Temple and Schur bounds for Mn₂Cu₂ as a triangle with a dangling site

Sites 1, 2 are Mn²⁺ (s = 5/2); sites 3, 4 are Cu²⁺ (s = 1/2). H = Σ J Sᵢ·Sⱼ over 4 bonds (model values, cm⁻¹):
J = 20 on 2–3
J = 16 on 1–3, 3–4
J = 4 on 1–2
Bound E(S), the lowest energy of total spin S, and find the ground state's spin.

Bounds are rounded outwards (lower ones down, upper ones up), and the squared elements w and the terms of Schur's sum are rounded up. Errors and differences come from the printed numbers.

With S(…) summing spins, H is H₀ = 4 S₁·S₂ + 16 S(1,2,4)·S₃ plus V = 4 S₂·S₃. If S(1,2) and S(1,2,4) have spins a and b, H₀ has Kambe's levels ε = 2 a(a+1) − 8 b(b+1) + 8 S(S+1) − 41. Also 4 S₂·S₃ ≥ −4×(1/2)×(5/2 + 1) = −7.

By Weyl, a sector's nth level is at least its nth ε − 7; ρ is this bound for n = 2. Its first Kambe state has ⟨H⟩ = η ≥ E, where each bond of V adds J × projection factors × the dot product of the groups it joins. V's squared elements w to other states follow from 6j symbols, and only nonzero ones are listed. Temple gives E ≥ η − Σw/(ρ − η) if η < ρ. The Schur complement gives E ≥ L if L < ρ and Σ w/(ε − 7 − L) ≤ η − L.

S = 2, 4 multiplets: (a, b) = (2, 5/2) at ε = −51, (3, 5/2) at −39, (1, 3/2) at −19, (2, 3/2) at −11.
  η = −51 + 4×(2/5)×(−7/4) = −53.8, and ρ = −46.
  To (3, 5/2) at −39: w = 4²×27/400 = 1.08
  To (1, 3/2) at −19: w = 4²×48/25 = 30.72
  To (2, 3/2) at −11: w = 4²×3/50 = 0.96
  Temple: E ≥ −53.8 − 32.76/7.8 ≥ −58.000.
  Schur: L = −55.006 works, as 1.08/9.006 + 30.72/29.006 + 0.96/37.006 ≤ 0.12 + 1.0591 + 0.026 = 1.2051 ≤ 1.206.

S = 1, 4 multiplets: (a, b) = (1, 3/2) at ε = −51, (2, 3/2) at −43, (0, 1/2) at −31, (1, 1/2) at −27.
  η = −51 + 4×(1/3)×(−5/4) = −158/3, between −52.66667 and −52.66666, and ρ = −50.
  To (2, 3/2) at −43: w = 4²×2/9 < 3.5556
  To (0, 1/2) at −31: w = 4²×35/18 < 31.112
  To (1, 1/2) at −27: w = 4²×1/18 < 0.88889
  Temple: E ≥ −52.66667 − 35.55649/2.66666 ≥ −66.001, worse than Weyl's −58.
  Schur: L = −55.201 works, as 3.5556/5.201 + 31.112/17.201 + 0.88889/21.201 ≤ 0.68364 + 1.80874 + 0.04193 = 2.53431 ≤ 2.53433.

S = 3, 4 multiplets: (a, b) = (3, 7/2) at ε = −47, (4, 7/2) at −31, (2, 5/2) at −3, (3, 5/2) at 9.
  η = −47 + 4×(3/7)×(−9/4) = −356/7, between −50.8572 and −50.8571, and ρ = −38.
  To (4, 7/2) at −31: w = 4²×5/196 < 0.4082
  To (2, 5/2) at −3: w = 4²×81/49 < 26.45
  To (3, 5/2) at 9: w = 4²×3/49 < 0.9796
  Temple: E ≥ −50.8572 − 27.8378/12.8571 ≥ −53.023.
  Schur: L = −51.543 works, as 0.4082/13.543 + 26.45/41.543 + 0.9796/53.543 ≤ 0.0302 + 0.6367 + 0.0183 = 0.6852 ≤ 0.6858.

S = 0, 2 multiplets: (a, b) = (0, 1/2) at ε = −47, (1, 1/2) at −43.
  η = −47 + 0 = −47, and ρ = −50.
  To (1, 1/2) at −43: w = 4²×35/16 = 35
  Temple fails, as η ≥ ρ.
  Schur: L = −54.604 works, as 35/4.604 ≤ 7.6021 ≤ 7.604. Weyl's −54 is better.

Diagonalization certifies −54.7395 ≤ E(2) ≤ −54.7394. Errors from that upper end, relative to η − E ≈ −53.8 + 54.7394 = 0.9394, with Schur and Ritz keeping the lowest Kambe states exactly:
  Weyl: ≥ −58 (347%)
  Temple: ≥ −58.000 (347%)
  1 state: ≥ −55.006 (28%), ≤ −53.8 (100%)
  2 states: ≥ −54.960 (23%), ≤ −53.899 (89%)
  3 states: ≥ −54.7423 (0.31%), ≤ −54.728 (1.2%)
Second-order perturbation theory, −53.8 − 1.08/12 − 30.72/32 − 0.96/40 ≈ −54.874, is too low by 14% of η − E.

For other spins Weyl gives E(4) ≥ −46 from (4, 9/2), E(5) ≥ −34 from (5, 11/2), E(6) ≥ 62 from (5, 11/2). That leaves S = 1 and 2 open. With every sector diagonalized, E(2) ≤ −54.7394 and any other spin has E ≥ −54.4194, so 2 is lowest, by at least 0.32 cm⁻¹.